Spin conditions in density-matrix bounds: ReN, (10e, 9o)

The bond length is set to 1.64 Å. H is the Coulomb Hamiltonian of 10 electrons in the 9 natural orbitals of a CASSCF/def2-SVP (core potential on Re) solution, averaged equally over ³A₂ and ¹A₁, with 6 inner orbitals (4 a₁, 1 b₁, 1 b₂) kept full. This finite model is defined by its integrals in double precision, and its lower bounds say nothing about the continuum.

Orbitals (C2v labels; main atomic weights):
1 (a₁): N 2sσ
2 (a₁): σ; N 2p 61%, Re 5d 33%
3 (b₁), 4 (b₂): π; N 2p 53%, Re 5d 46%
5 (a₁), 6 (a₂): Re 5dδ
7 (b₁), 8 (b₂): π*; Re 5d 52%, N 2p 46%
9 (a₁): σ*; Re 5d 37%, N 2p 34%

The determinant Φ with occupations |222211000⟩ and unpaired spins up lies at −131.7989 hartree. E is H's lowest triplet eigenvalue, in millihartree (mEh) from there, and −E will be called the correlation energy. How much does each way of imposing the spin tighten the lower bound, and can the bounds order the triplet and the singlet of this H?

Energy bounds are rounded outwards (lower ones down, upper ones up). The gaps and percentages that follow come from the printed numbers.

⟨H⟩ is linear in the one- and two-electron density matrices (the moments), so its minimum under conditions that every state obeys is a lower bound, here certified in interval arithmetic. The minimizing moments are called the optimum. With annihilators a, occupations n = a†a and their total N, ⟨B†B⟩ ≥ 0 for any linear combination B of monomials aa (D), a†a† (Q) or a†a (G). For aaa (T1) or a†aa (T2), the three-electron terms cancel in ⟨B†B + BB†⟩ ≥ 0. T2′ is ⟨B†B + CC†⟩ ≥ 0, where C is of type a†aa and B adds single annihilators to it.

Full CI (1,904 ³A₂ functions) gives a state Ψ with the leading weights |222211000⟩ 0.870, |221111110⟩ 0.020, |220211200⟩ 0.017, |222011020⟩ 0.017, |211211101⟩ 0.015, |212111011⟩ 0.015 and occupations 1.993, 1.941, 1.905, 1.905, 1.000, 1.000, 0.098, 0.098, 0.060. Ψ proves E ≤ −183.807 and is numerically exact, so a lower bound's gap to that is its own slack. The lowest singlet (¹A₁, led by |222220000⟩ 0.447, |222202000⟩ 0.447) is at most −150.239, the lowest quintet (⁵A₂, led by |222111010⟩ 0.450, |221211100⟩ 0.450) is at most 20.6 and the lowest septet (⁷A₂, led by |221111110⟩ 0.952, |201111112⟩ 0.018) is at most 234.9.

With only ⟨X(N − 10)⟩ = 0, for X = 1 or a†a, every spin is admitted. ⟨X(S_z − 1)⟩ = 0 admits every S ≥ 1. ⟨S²⟩ = 2 on spin-averaged moments admits mixtures, such as 2/3 singlet and 1/3 quintet (2/3×0 + 1/3×6 = 2). Those trial states give 2/3×(−150.239) + 1/3×20.6 ≈ −93.3, which is above E, so this mixture does no harm. One can also fix ⟨S²⟩ together with any S_z of the triplet. In the top component, S_z = 1, which is Ψ's and has 6 ↑ and 4 ↓ electrons, ⟨S₋S₊⟩ = 2 − 1×2 = 0, so ⟨XS₊⟩ = 0 as well.

Lower bounds on E, with gaps over the correlation energy (– was not run):
imposed | moments | DQG | DQG+T1 | DQG+T1+T2′ | seconds | ⟨S²⟩ at DQG
no spin | 498 | −206.5 (12%) | −199.18 (8.4%) | −186.51 (1.5%) | 0.2/0.5/3.9 | 1.98
S², averaged | 498 | −206.5 (12%) | −197.43 (7.4%) | −186.45 (1.4%) | 0.2/0.4/3.7 | 2.00
S_z = 1 alone | 1,279 | −196.37 (6.8%) | −193.10 (5.1%) | – | 1.6/2.9 | 2.01
S², S_z = 0 | 1,279 | −205.9 (12%) | −196.47 (6.9%) | – | 1.5/2.8 | 2.00
S², S_z = 1, S₊ | 1,279 | −196.06 (6.7%) | −192.97 (5.0%) | −185.553 (0.95%) | 1.5/3.0/21 | 2.00

The top component closes 46% of the averaged DQG gap.

With S_z = 1 alone, the DQG optimum breaks ⟨XS₊⟩ = 0 for X = a†₆↓a₆↑.
term of XS₊ | Ψ | that optimum
a†₁↑a†₆↓a₆↑a₁↓ | 0.000 | 0.000
a†₂↑a†₆↓a₆↑a₂↓ | −0.001 | −0.001
a†₃↑a†₆↓a₆↑a₃↓ | −0.003 | −0.004
a†₄↑a†₆↓a₆↑a₄↓ | −0.003 | −0.004
a†₅↑a†₆↓a₆↑a₅↓ | 0.006 | 0.010
n₆↓ − n₆↑n₆↓ | 0.006 | 0.012
a†₆↓a†₇↑a₇↓a₆↑ | −0.002 | −0.002
a†₆↓a†₈↑a₈↓a₆↑ | −0.002 | −0.002
a†₆↓a†₉↑a₉↓a₆↑ | 0.000 | 0.000
sum | 0.001 (0 before rounding) | 0.009

Even in the top component, the DQG optimum violates T1, for example on orbitals 3 [π] and 7 [π*]. For B = a₇↓a₇↑a₃↓ (braces are anticommutators), {B†, B} = n₃↓n₇↑n₇↓ + (1−n₃↓)(1−n₇↑)(1−n₇↓) = 1 − n₃↓ − n₇↑ − n₇↓ + n₃↓n₇↑ + n₃↓n₇↓ + n₇↑n₇↓ has the mean 0.0027 in Ψ, but −0.0010 in that optimum. Alone, this inequality gains next to nothing.

There too, the DQG optimum violates T2, for example on orbitals 2 [σ], 7 [π*] and 9 [σ*]. For B = a†₇↑a₉↑a₂↑, {B†, B} = n₂↑(1−n₇↑)n₉↑ + (1−n₂↑)n₇↑(1−n₉↑) = n₇↑ − n₂↑n₇↑ + n₂↑n₉↑ − n₇↑n₉↑ has the mean 0.0036 in Ψ, but −0.0012 in that optimum. Alone, this inequality gains next to nothing.

With averaged moments, the DQG optimum violates T1, for example on orbitals 3 [π], 5 [Re 5dδ] and 7 [π*]. Take B₁ = a₇↓a₇↑a₅↑ and B₂ = a₇↑a₅↓a₃↑.
rounded mean of | averaged Ψ | DQG
{B₁†, B₁} = n₅↑n₇↑n₇↓ + (1−n₅↑)(1−n₇↑)(1−n₇↓) = 1 − n₅↑ − n₇↑ − n₇↓ + n₅↑n₇↑ + n₅↑n₇↓ + n₇↑n₇↓ | 0.475 | 0.478
{B₂†, B₂} = n₃↑n₅↓n₇↑ + (1−n₃↑)(1−n₅↓)(1−n₇↑) | 0.008 | 0.007
{B₁†, B₂} = −[n₇↑ + (1−n₇↑)]a†₅↑a†₇↓a₅↓a₃↑ = −a†₅↑a†₇↓a₅↓a₃↑ | −0.040 | −0.070
In the last column the cross term's size exceeds the Cauchy–Schwarz limit √(0.478×0.007) = 0.058. For B = B₁ + 6B₂, ⟨B†B + BB†⟩ = 0.478 + 36×0.007 − 12×0.070 = −0.110, against 0.283 in the averaged Ψ.

The singlet is bounded with averaged moments and ⟨S²⟩ = 0. With the top component's bounds and the two trial energies, that encloses its height above the triplet.
conditions | singlet ≥ | at least | at most
DQG | −166.39 | −166.39 − (−183.807) = 17.417 | −150.239 − (−196.06) = 45.821
DQG+T1 | −160.62 | −160.62 − (−183.807) = 23.187 | −150.239 − (−192.97) = 42.731
DQG+T1+T2′ | −152.110 | −152.110 − (−183.807) = 31.697 | −150.239 − (−185.553) = 35.314
DQG proves that the triplet is the lower of the two in these orbitals, and the last rung pins the splitting to a width of 3.617, or 11% of the trial energies' difference.